Exactly solvable pieces for the SU(5) Heisenberg model on a bond-depleted face-centred cubic lattice, J = (1/4, 1/2, 1, 1/2)

SU(5) spins, each with five colours, sit on an infinite face-centred cubic lattice with 1/4 of its bonds removed. Its 3D cell has two sites (A1, A2), and A1(1,0,0) is A1 shifted by (1,0,0) cells. Each cell's nine bonds form four symmetry classes:
class 1, J₁ = 1/4: A1–A1(1,0,0), A1–A1(0,0,1), A2–A2(1,0,0), A2–A2(0,0,1) (making sheets)
class 2, J₂ = 1/2: A1–A1(1,0,−1), A2–A2(1,0,−1) (making chains)
class 3, J₃ = 1: A1–A2(1,1,0), A1–A2(0,1,1) (making chains)
class 4, J₄ = 1/2: A1–A2 (making dimers)
H = Σ J Pᵢⱼ counts each bond once, and Pᵢⱼ swaps two sites' colours. Bound the ground-state energy per site, e.

Decimal bounds are rounded outwards (lower ones down, upper ones up). Gaps and percentages come from the printed numbers.

Let pₖ be the mean of ⟨P⟩ over class k. The classes have 2, 1, 1 and 1/2 bonds per site, so e = (1/2)p₁ + (1/2)p₂ + p₃ + (1/4)p₄. An operator inequality on a small piece, averaged over its symmetry copies, constrains p₁, p₂, p₃ and p₄ in any state. Minimizing e under such constraints gives a lower bound. A piece's sites are numbered as listed. The sum C of all swaps within a set equals Σ (column − row) over the boxes of its Young diagram, which has at most five rows, and subsets' diagrams combine by the Littlewood–Richardson rule. Diagrams are given by row lengths, in the order of the C terms.

Single bonds allow −1 ≤ p₁, p₂, p₃, p₄ ≤ 1, so e ≥ −9/4, with the optimum p = (−1, −1, −1, −1).

Stars.
(a) On the five-arm star {A1, A2, A1(1,0,−1), A1(−1,0,1), A2(1,1,0), A2(0,1,1)}, P₁₂+P₁₃+P₁₄+P₁₅+P₁₆ = C(1…6) − C(2…6) has minimum −4, at [2,1⁴] [2,1³] (C = −9, −5), and next −3, for example at [2,2,1,1] [2,2,1] (C = −5, −2). Its bonds 1–3, 1–4 (class 2), 1–5, 1–6 (class 3) and 1–2 (class 4) give 2p₂ + 2p₃ + p₄ ≥ −4, which the last optimum's −5 violates.
(b) On the nine-arm star {A1, A2, A1(1,0,0), A1(−1,0,0), A1(0,0,1), A1(0,0,−1), A1(1,0,−1), A1(−1,0,1), A2(1,1,0), A2(0,1,1)}, P₁₂+P₁₃+P₁₄+P₁₅+P₁₆+P₁₇+P₁₈+P₁₉+P₁,₁₀ = C(1…10) − C(2…10) has minimum −4, at [3,2³,1] [3,2³] (C = −10, −6), [3,3,2,1,1] [3,3,2,1] (C = −7, −3), [4,2,2,1,1] [4,2,2,1] (C = −5, −1) and others, and next −3. Its bonds 1–3, 1–4, 1–5, 1–6 (class 1), 1–7, 1–8 (class 2), 1–9, 1–10 (class 3) and 1–2 (class 4) give 4p₁ + 2p₂ + 2p₃ + p₄ ≥ −4, which the last optimum's −9 violates.
By p₃ ≥ −1, (a) and (b), e = (1/2)p₃ + (1/8)(2p₂ + 2p₃ + p₄) + (1/8)(4p₁ + 2p₂ + 2p₃ + p₄) ≥ −1/2 − 1/2 − 1/2 = −3/2, now at p = (0, −1, −1, 0).

Simplices gain nothing, as p = (0, −1, −1, 0) still satisfies both inequalities kept for these pieces: p₂ + 2p₃ ≥ −3, from equal weights on the triangle {A1, A2(1,1,0), A2(0,1,1)}; and 2p₁ + p₂ ≥ −3, from equal weights on the triangle {A1, A1(1,0,0), A1(1,0,−1)}.

Complete multipartite pieces.
(c) On the complete bipartite graph of 2 + 4 sites {A1, A2(0,1,0), A1(−1,0,0), A1(0,0,−1), A2(1,1,0), A2(0,1,1)}, P₁₃+P₁₄+P₁₅+P₁₆+P₂₃+P₂₄+P₂₅+P₂₆ = C(1…6) − C(3…6) − C(1,2) has minimum −6, at [2,1⁴] [2,1,1] [1,1] (C = −9, −2, −1), and next −4, for example at [2,2,1,1] [2,2] [1,1] (C = −5, 0, −1). Its bonds 1–3, 1–4, 2–5, 2–6 (class 1) and 1–5, 1–6, 2–3, 2–4 (class 3) give 4p₁ + 4p₃ ≥ −6, which the last optimum's −4 satisfies.
They gain nothing, as p = (0, −1, −1, 0) still satisfies all 7 inequalities kept for these pieces. The others aren't listed here.

Pieces with weighted inner bonds gain nothing, as p = (0, −1, −1, 0) still satisfies all 159 inequalities kept for these pieces, which aren't listed here.

Trial states give upper bounds.
A group of n sites, antisymmetrized in n colours, has P = −1 inside. Between groups of n and m sites with s colours in common, ⟨P⟩ = s/(nm).
Colour {A1, A1(−1,0,1), A2(1,1,0), A2(0,1,1)} with 1,2,3,4 and {A2, A1(−1,−1,0), A2(−1,0,1), A1(−2,−1,1)} with 1,2,3,5, and repeat by (2,0,0), (1,0,−2) and (0,1,0). Then p₁ = (12 × 3/16 + 4 × 1/4)/16 = 13/64, p₂ = (4 × (−1) + 4 × 3/16)/8 = −13/32, p₃ = (6 × (−1) + 2 × 3/16)/8 = −45/64 and p₄ = 3/16, so e ≤ −97/128 < −0.7578.
Colour {A1, A1(1,0,−1), A1(−1,0,1), A2(1,1,0), A2(0,1,1)} with 1,2,3,4,5 and {A2, A1(−1,−1,0), A1(0,−1,−1), A2(1,0,−1), A2(−1,0,1)} with 1,2,3,4,5, and repeat by (2,0,−1), (1,1,−1) and (0,1,2). Then p₁ = 1/5, p₂ = (6 × (−1) + 4 × 1/5)/10 = −13/25, p₃ = (8 × (−1) + 2 × 1/5)/10 = −19/25 and p₄ = 1/5, so e ≤ −87/100 = −0.87.
Random colours have e = 9/20, and the second state gains 33/25 on that.

Each row keeps the pieces above it, except in the last column. Gaps run from the exact fractions above to the −87/100 of the second state, relative to that gain.
pieces added | inequalities kept for these pieces (the strongest for each left side) | e ≥ | gap | e ≥ from these and single bonds
single bonds | 8 | −2.2500 | 105% | −2.2500
stars | 40 | −1.5000 | 48% | −1.5000
simplices | 2 | −1.5000 | 48% | −2.2500
complete multipartite pieces | 7 | −1.5000 | 48% | −2.0000
pieces with weighted inner bonds | 159 | −1.5000 | 48% | −2.2500
The last column also rests on:
  for complete multipartite pieces, e = (1/2)p₂ + (1/2)p₃ + (1/4)p₄ + (1/8)(4p₁ + 4p₃) ≥ −1/2 − 1/2 − 1/4 − 3/4 = −2
Of the inequalities kept in all rows together, 203 aren't printed above, as no bound in the table needs them.

So −1.5000 ≤ e ≤ −0.8700. The second state leaves slack 6/25 in p₃ ≥ −1, 41/25 in (a) and 61/25 in (b). Multiplied by 1/2, 1/8 and 1/8, that is 19%, 33% and 48% of the gap of 63/100. With e ≤ −87/100, single bonds and the lettered inequalities force p₁ ≥ −0.880; p₃ ≤ 0.007.

With unweighted pieces alone, the bound depends on the number of colours as follows:
colours | inequalities that decide | e ≥
2 | 2p₁ + p₄ ≥ −1 (three-arm star); p₂ + 2p₃ ≥ 0 (triangle) | −1/4
3 | 2p₁ + 2p₃ ≥ −2 (four-arm star); 2p₂ + 2p₃ + p₄ ≥ −2 (five-arm star) | −1
4 | p₃ ≥ −1 (bond); 2p₂ + 2p₃ + p₄ ≥ −3 (five-arm star); 4p₁ + 2p₂ + 2p₃ + p₄ ≥ −3 (nine-arm star) | −5/4
5 | p₃ ≥ −1 (bond); 2p₂ + 2p₃ + p₄ ≥ −4 (five-arm star); 4p₁ + 2p₂ + 2p₃ + p₄ ≥ −4 (nine-arm star) | −3/2
6 | p₂ ≥ −1 (bond); p₃ ≥ −1 (bond); p₄ ≥ −1 (bond); 4p₁ + 2p₂ + 2p₃ + p₄ ≥ −5 (nine-arm star) | −7/4
8 | p₂ ≥ −1 (bond); p₃ ≥ −1 (bond); p₄ ≥ −1 (bond); 4p₁ + 2p₂ + 2p₃ + p₄ ≥ −7 (nine-arm star) | −2